Which of these lower bounds are real? 7 electrons in 6 orbitals of CoCl₃⁻ with its Co–Cl2, Co–Cl3 and Co–Cl4 bonds stretched to 5.30 Å

CoCl₃⁻, trigonal planar at the metal, with its Co–Cl2, Co–Cl3 and Co–Cl4 bonds stretched from 2.16 to 5.30 Å. It lies in the xz plane. We keep 7 electrons in 6 localized ROHF/def2-SVP orbitals of the quartet, and freeze the other 72. Filled in the mean field: 1 = σ(Co–Cl3), 2 = p(Cl3). Half filled: 3 = dx²−y²(Co), 4 = dyz(Co), 5 = dxz(Co). Empty: 6 = s(Co) + pz(Cl2) + p(Cl3) − p(Cl4).
H = Σ h_pq E_pq + ½ Σ (pq|rs) (E_pq E_rs − δ_qr E_ps), where E_pq = a†_p↑ a_q↑ + a†_p↓ a_q↓. It is defined by these rounded integrals, in millihartree, with h_pq = h_qp and (pq|rs) = (qp|rs) = (rs|pq). Any others are small, and are set to zero.
h11 = −1742, h22 = −1801, h33 = −3068, h44 = −3067, h55 = −3069, h66 = −1274, h15 = 2, h16 = 190, h35 = 1, h36 = −3, h56 = 2
(11|11) = 338, (11|22) = 367, (11|33) = 162, (11|44) = 162, (11|55) = 162, (11|66) = 174, (22|22) = 525, (22|33) = 99, (22|44) = 99, (22|55) = 99, (22|66) = 163, (33|33) = 994, (33|44) = 916, (33|55) = 917, (33|66) = 195, (44|44) = 994, (44|55) = 917, (44|66) = 195, (55|55) = 994, (55|66) = 196, (66|66) = 174
(12|12) = 22, (16|16) = 91, (26|26) = 7, (34|34) = 39, (35|35) = 39, (36|36) = 2, (45|45) = 39, (46|46) = 2, (56|56) = 2
(11|16) = −117, (22|16) = −154, (33|16) = 75, (44|16) = 75, (55|16) = 75, (66|16) = −3
(12|26) = −12, (13|36) = 2, (14|46) = 2, (15|56) = 2

Several shortcuts offer a lower bound on the lowest quartet level without proving a gap. The aim is to refute each with a trial state, or else to prove it properly. The exact low levels and their states were computed first, by diagonalization. No proof relies on them, but they were used to pose the problem, and help to choose where to start and when to stop. A ket such as |u2duuu⟩ is the normalized, spin-adapted configuration with those occupations n1, n2, …, where u and d are single electrons that raise and lower the running spin by ½ (Condon–Shortley phases, creators in orbital order). Numbers are shown rounded, so 0.00 need not be exactly zero, and bounds are rounded outwards. Any number whose inputs aren't all shown comes from unrounded values, and a list of the lowest or largest may stop within a tie.

Setting up
E₁ ≤ E₂ ≤ … are the levels of H on the 84 quartet configurations of 7 electrons.
Measure energies from ⟨u2duuu|H|u2duuu⟩ = −9804.5. The mean field of |u2duuu⟩, F_pq = h_pq + Σ_r n_r [(pq|rr) − ½(pr|rq)], has F11 = −246.5, F22 = −463.5, F33 = −223, F44 = −222, F55 = −222, F66 = −156.5 and F16 = 56, with the rest at most 3 in size.
The lowest diagonal energies:
  |u2duuu⟩ at 0
  ⟨22uuu0|H|22uuu0⟩ = F11 − F66 + ½(11|11) + ½(66|66) − (11|66) + ½(16|16) − ½(34|34) − ½(35|35) + ½(46|46) + ½(56|56) = −246.5 + 156.5 + ½·338 + ½·174 − 174 + ½·91 − ½·39 − ½·39 + ½·2 + ½·2 = 0.5
  |2uuuud⟩ at 3
  ⟨u2uduu|H|u2uduu⟩ = −⅓(16|16) + (34|34) − ⅓(35|35) − ⅓(36|36) + ⅔(45|45) + ⅔(46|46) = −⅓·91 + 39 − ⅓·39 − ⅓·2 + ⅔·39 + ⅔·2 = 22.3
  ⟨u2uudu|H|u2uudu⟩ = −(5/12)(16|16) − ½(34|34) + (5/6)(35|35) − (5/12)(36|36) + (4/3)(45|45) + (1/12)(46|46) + ¾(56|56) = −(5/12)·91 − ½·39 + (5/6)·39 − (5/12)·2 + (4/3)·39 + (1/12)·2 + ¾·2 = 27.9
  |2uduuu⟩ at 30

A trial state for E₁
Let ψ be the normalized lowest state in a trial space of selected configurations, with the mean μ (an upper bound), the residual r = (H − μ)ψ and the variance σ² = |r|². Select |u2duuu⟩, |02uuu2⟩, |u2uuud⟩, |u2uduu⟩ and |u2uudu⟩. Their matrix's lower triangle:
  |u2duuu⟩: 0
  |02uuu2⟩: −83, 180.5
  |u2uuud⟩: 70.4, −123, 36
  |u2uduu⟩: −19.3, −48, 40.6, 22
  |u2uudu⟩: −13.7, −34, 29, −7.9, 28
Then μ = −81.2 and σ² = 175. Here ψ = 0.68|u2duuu⟩ − 0.54|u2uuud⟩ + 0.40|u2uduu⟩ + 0.28|u2uudu⟩ + 0.07|02uuu2⟩. The trial space holds the lowest configuration and the four that couple to it most. It was picked from eight simple trial spaces, favouring those for which the exact level shows that shortcuts fail. If the first level is E and the second is at least β > μ, then ⟨(H − E)(H − β)⟩ ≥ 0 gives Temple's bound E ≥ μ − σ²/(β − μ), whose last term is the loss.

The shortcuts (none of them proved, with Δ = H_ff − μ)
  (a) Temple's formula with the second Ritz value: β = −24.1 gives −81.2 − 175/57.1 = −84.3
  (b) Temple's formula with the second diagonal energy: β = 0.5 gives −81.24 − 175/81.7 = −83.4
  (c) Weinstein's μ − σ, as some level lies within σ of μ: −81.24 − √175 = −94.5
  (d) Second order, μ − Σ r²/Δ, as if it overshot: −81.2 − (12²/82 + 2.5²/407 + 2.5²/540 + …) = −83.1
  (e) The line through the lowest configuration's and ψ's variance and mean, at zero variance: −81.24·12580/(12580 − 175) = −82.4

What could they have missed?
A configuration with coupling r that lies Δ higher should lower a state by the gain √(Δ²/4 + r²) − Δ/2. The gains for ψ add up to 1.8, as if its residual lay 175/1.85 = 95 above μ, so any β much above 14 is suspect. But the residual can't warn of a state that ψ barely couples to. Each low configuration, less the gains from those above it:
  |u2duuu⟩: 0 − 108 = −108, with 0.68 in ψ
  |22uuu0⟩: 0.5 − 38.7 = −38, with r = 12
  |2uuuud⟩: 3 − 81 = −78, with r = 0
  |u2uduu⟩: 22.3 − 53.7 = −31, with 0.40 in ψ

To second order, E₁ ≈ −83. So try to prove E₁ > −94.5, which takes a lower bound on E₁.

A lower bound on E₁
The bootstrap bounds an operator from below by writing it, at fixed electron number and spin, as a constant plus spin-summed squares |O|² = O†O of combinations of aa, a†a† or a†a (the P, Q and G conditions). Its certificates are checked exactly but not printed. The bootstrap of H itself gives E₁ ≥ −89.8. In |u2duuu⟩ the squares add up to 89.8, with 57 from densities, 3 from spin densities, 9 from hole pairs and the rest from electron pairs. That includes 21 from 148|(n3 − 1) + (n5 − 1) + (n4 − 1) − (n2 − 2) + 0.4E_16 + …|² and 13 from 15|E_43 + 0.9E_34 + …|².

Hence E₁ ≥ −89.8, which is above −94.5. So (c) is true.

To second order, E₁ ≈ −83.1. So try to prove E₁ < −82.4, which takes an upper bound on E₁.

Improving the trial state for E₁
Each addition cancels its share of σ², but brings new residuals.
Candidates to add:
  |22uuu0⟩: r = 0.073·91 + 0.68·4.2 + 0.54·2.2 + 0.40·2.4 + … = 12.25, Δ = 82, gain 1.8, share 86%
  |u22uu0⟩: r = 0.54·3.4 + 0.68·2.1 − 0.40·1.2 − 0.28·0.87 = 2.54, Δ = 407, gain 0.016, share 4%
  |u20uu2⟩: r = 0.54·3.4 + 0.68·2.1 − 0.40·1.2 − 0.28·0.87 = 2.5, Δ = 540, gain 0.012, share 4%
Add |22uuu0⟩, the best one of these for μ. Then μ = −87.19 and σ² = 10.2. Instead, |u22uu0⟩ gives μ = −81.3, σ² = 169; |u20uu2⟩ gives μ = −81.3, σ² = 169.

Hence E₁ ≤ −87.1, which is below −84.3. So (a), (b), (d) and (e) are false.

Result
So E₁ lies in [−89.8, −87.1], a window of 2.7.
  (a) −84.31: false, by at least 2.7
  (b) −83.4: false, by at least 3.7
  (c) −94.47: true, with at least 4.6 to spare
  (d) −83.13: false, by at least 3.9
  (e) −82.4: false, by at least 4.7
Diagonalization gives E₁ = −87.21 and E₂ = −86 (computed).

A second case: 8 electrons in a triplet, with the same Hamiltonian

Several shortcuts offer a lower bound on the lowest triplet level without proving a gap. The aim is to refute each with a trial state, or else to prove it properly. Again the exact levels and states were used to pose the problem, and help to choose where to start, which bounds to try or keep and when to stop.

Setting up
E₁ ≤ E₂ ≤ … are the levels of H on the 105 triplet configurations of 8 electrons.
Measure energies from ⟨22uuud|H|22uuud⟩ = −9914. The mean field of |22uuud⟩ has F11 = −77.5, F22 = −107.5, F33 = −61, F44 = −60, F55 = −60 and F66 = −28, with the rest at most 3 in size.
The lowest diagonal energies:
  |22uuud⟩ at 0
  ⟨2uduu2|H|2uduu2⟩ = F66 − F22 + ½(66|66) − (22|66) + ½(26|26) + ½(34|34) + ½(35|35) − (5/6)(36|36) − (5/6)(46|46) − (5/6)(56|56) = −28 + 107.5 + ½·174 − 163 + ½·7 + ½·39 + ½·39 − (5/6)·2 − (5/6)·2 − (5/6)·2 = 41
  ⟨u2duu2|H|u2duu2⟩ = F66 − F11 + ½(66|66) − (11|66) + ½(16|16) + ½(34|34) + ½(35|35) − (5/6)(36|36) − (5/6)(46|46) − (5/6)(56|56) = −28 + 77.5 + ½·174 − 174 + ½·91 + ½·39 + ½·39 − (5/6)·2 − (5/6)·2 − (5/6)·2 = 42
  |2uudu2⟩ at 93

A trial state for E₁
Select |22uuud⟩ and |u2duu2⟩. Their matrix's lower triangle:
  |22uuud⟩: 0
  |u2duu2⟩: 7.3, 42
Then μ = −1.2 and σ² = 243. Here ψ = 0.99|22uuud⟩ − 0.17|u2duu2⟩. The trial space holds the lowest configuration and the one that couples to it most. It was picked from seven simple trial spaces, favouring those for which the exact level shows that shortcuts fail.

The shortcuts (none of them proved, with Δ = H_ff − μ)
  (a) Temple's formula with the second Ritz value: β = 43.25 gives −1.25 − 243/44.5 = −6.7
  (b) Temple's formula with the second diagonal energy: β = 41 gives −1.2 − 243/42.2 = −7.0
  (c) Weinstein's μ − σ, as some level lies within σ of μ: −1.2 − √243 = −16.8
  (d) Second order, doubled for safety, μ − 2 Σ r²/Δ: −1.2 − 2(12²/95 + 8.3²/108 + 3.4²/392 + …) = −5.6

What could they have missed?
The gains for ψ add up to 2.1, as if its residual lay 243/2.14 = 110 above μ, so any β much above 110 is suspect. Each low configuration, less the gains from those above it:
  |22uuud⟩: 0 − 2 = −2, with 0.99 in ψ
  |2uduu2⟩: 41 − 39 = 2, with r = 0
  |u2duu2⟩: 42 − 39 = 3, with −0.17 in ψ
  |2uudu2⟩: 93 − 13 = 80, with r = 0

To second order, E₁ ≈ −3. So try to prove E₁ > −16.8, which takes a lower bound on E₁.

A lower bound on E₁
The bootstrap of H itself gives E₁ ≥ −8.7. Below, S_pq = ½ a†_p σ a_q is a spin density. In |22uuud⟩ the squares add up to 8.7, with 2 from densities, 4 from spin densities, 2 from hole pairs and the rest from electron pairs. That includes 4.2 from 7.5|S_16 − 0.7S_11 − 0.6S_22 + 0.3S_66 − 0.3S_33 + …|².

Hence E₁ ≥ −8.7, which is above −16.8. So (c) is true.

To second order, E₁ ≈ −3.4. So try to prove E₁ > −7, which takes a lower bound on E₁.

A lower bound on E₄
The bootstrap with a penalty was tried first, but gave no gap wide enough to keep. Bounds on E₂, E₃, E₄ and E₅ were sought with four model spaces from a greedy search, and the one below was picked for a wide gap, favouring fewer states to follow. Gershgorin's theorem, with positive weights w, comes from a square (w_g c_f ± w_f c_g)² in the amplitudes of each two coupled configurations. Outside a chosen model space, it puts H above the diagonal matrix G_f = H_ff − R_f/w_f, with R_f = Σ |H_fg| w_g over the others outside. If the model space has m configurations, then by min-max level m + 1 is at least the lowest row G_f.
Take |22uuud⟩, |2uduu2⟩ and |u2duu2⟩ as the model space. Equal weights give:
  |2uudu2⟩: 93 − (18.4 to |2uuud2⟩ + 2.6 to |2u2duu⟩ + 2 to |2uud2u⟩ + 5.5 to 7 others) = 64.5
  |u2udu2⟩: 94 − (18 to |u2uud2⟩ + 2.6 to |22uduu⟩ + 2.6 to |u22duu⟩ + 6.9 to 8 others) = 64
  |u2u2ud⟩: 466 − (213.6 to |02u2u2⟩ + 86.6 to |22u2u0⟩ + 73 to |u2d2uu⟩ + 70 to 7 others) = 23
  |u2uu2d⟩: 466 − (213.6 to |02uu22⟩ + 86.6 to |22uu20⟩ + 73 to |u2du2u⟩ + 68 to 7 others) = 25
The other 98 rows are at least 25. So E₄ ≥ 23. No weights can lift every row above a configuration's second-order energy, the lowest root of t = H_ff − Σ H_fg²/(H_gg − t), since each neighbour g needs w_g ≥ |H_fg| w_f/(H_gg − t). The lowest root, for |2uudu2⟩, is t = 93 − 18²/(106 − t) − 2.6²/(497 − t) − 2²/(535 − t) − … = 80. The true limit for weights is 80 (computed), the lowest level outside the model space if every coupling is made negative. To reach a target t, start at w = 1 and keep raising each weight to the first whole number above R_f/(H_ff − t).
Take the target t = 70, which bisection finds to be the highest multiple of 10 that weights of up to 99 reach. Five rows fall short, the worst needing 28.5/23 = 1.2 for |2uudu2⟩, 30.4/24 = 1.3 for |u2udu2⟩ and 443/396 = 1.1 for |u2u2ud⟩. The weights settle at 5 for |u2udu2⟩, |u22uud⟩, |u2u2ud⟩ and |u2uu2d⟩; 2 to 4 for 15 more; 1 elsewhere. For example:
  |u22uud⟩: 465 − (214·4 to |022uu2⟩ + 87·4 to |222uu0⟩ + 453 to 9 others)/5 = 134
  |u2u2ud⟩: 466 − (214·4 to |02u2u2⟩ + 87·4 to |22u2u0⟩ + 402 to 8 others)/5 = 145
So E₄ ≥ 70.

Trial states for E₁
The eigenvalues θ₁ ≤ θ₂ ≤ … of H in a trial space of selected configurations (Ritz values) bound the levels from above. Their unit vectors φ_k, with the largest coefficient positive, have residuals r_k = (H − θ_k)φ_k outside that space. Select |22uuud⟩, |2uduu2⟩ and |u2duu2⟩, and follow three states. Their matrix's lower triangle:
  |22uuud⟩: 0
  |2uduu2⟩: 0, 41
  |u2duu2⟩: 7.3, 0, 42
Then θ = (−1.2, 41.0, 43.2) and |r|² = (243, 3060, 2890). Here φ₁ = 0.99|22uuud⟩ − 0.17|u2duu2⟩; φ₂ = 1.00|2uduu2⟩; φ₃ = 0.99|u2duu2⟩ + 0.17|22uuud⟩. Lehmann's bound is Temple's for m states at once. If level m + 1 is at least β > θ_m, then levels 1 to m are at least the eigenvalues, in order, of the matrix L_kl = θ_k δ_kl − r_k·r_l/√((β − θ_k)(β − θ_l)). With β = 70, L11 = −1.25 − 243/71.25 = −4.7, L22 = 41.0 − 3060/29 = −65, L33 = 43.25 − 2890/26.75 = −65, L12 = 0, L13 = 762/√(71.25·26.75) = 17.5 and L23 = 0. Its eigenvalues give E₁ ≥ −70, E₂ ≥ −65 and E₃ ≥ 0.
Large residuals:
  |2uuud2⟩: H_ff = 106, r₁ = 0, r₂ = −32, r₃ = 0
  |2uudu2⟩: H_ff = 93, r₁ = 0, r₂ = −45, r₃ = 0
  |u2uud2⟩: H_ff = 107, r₁ = 8.3, r₂ = 0, r₃ = −0.986·32 + 0.17·3 = −31
  |u2udu2⟩: H_ff = 94, r₁ = 12, r₂ = 0, r₃ = −0.986·45 + 0.17·4.2 = −44
This step's goal is to lift the lower bound on E₁ above −7. Steps of up to four configurations were tried, but the best of each size falls short of that, so settle for a smaller one. Add |2uudu2⟩ and |u2udu2⟩, the best two of these for the lower bound on E₁. Then θ = (−3.7, 15.0, 19.7) and |r|² = (333, 1370, 1090). With β = 70, L11 = −3.66 − 333/73.7 = −8.2, L22 = 15.0 − 1370/55 = −9.9, L33 = 19.7 − 1086/50.3 = −1.9, L12 = 0, L13 = 555/√(73.7·50.3) = 9.1 and L23 = 0. Its eigenvalues give E₁ ≥ −14.7, E₂ ≥ −9.9 and E₃ ≥ 4.5. Choosing by |r₁| gives θ = (−7.6, 10.6, 41.0), |r|² = (25.8, 36.5, 3060), E₁ ≥ −64.6. Choosing by |r₂| gives θ = (−1.2, 2.0, 43.2), |r|² = (243, 17.0, 2890), E₁ ≥ −69.4.
Large residuals:
  |222uu0⟩: H_ff = 391, r₁ = −3.2, r₂ = 0, r₃ = −1.4
  |2uuud2⟩: H_ff = 106, r₁ = 0, r₂ = −37, r₃ = 0
  |u2uud2⟩: H_ff = 107, r₁ = 17, r₂ = 0, r₃ = −33
This step's goal is to lift the lower bound on E₁ above −7. Steps of up to three configurations were tried, but the best of each size falls short of that, so settle for a smaller one. Add |u2uud2⟩, the best one of these for the lower bound on E₁. Then θ = (−7.62, 10.62, 15.00) and |r|² = (25.8, 36.5, 1370). With β = 70, L11 = −7.624 − 25.8/77.6 = −7.96, L22 = 10.62 − 36.5/59.4 = 10.01, L33 = 15.00 − 1370/55 = −9.9, L12 = −8.49/√(77.6·59.4) = −0.13, L13 = 0 and L23 = 0. Its eigenvalues give E₁ ≥ −9.90, E₂ ≥ −8.0 and E₃ ≥ 10.0. Instead, |222uu0⟩ gives θ = (−3.69, 15.00, 19.66), |r|² = (322, 1370, 1090), E₁ ≥ −14.64; |2uuud2⟩ gives θ = (−3.66, 2.00, 19.66), |r|² = (333, 17.0, 1090), E₁ ≥ −14.69.

Hence E₁ ≤ −7.62, which is below −7. So (a), (b) and (d) are false.

Result
So E₁ lies in [−8.7, −7.62], a window of 1.08.
  (a) −6.7: false, by at least 0.9
  (b) −7.01: false, by at least 0.61
  (c) −16.8: true, with at least 8.1 to spare
  (d) −5.6: false, by at least 2
Diagonalization gives E₁ = −7.69 and E₂ = 2 (computed).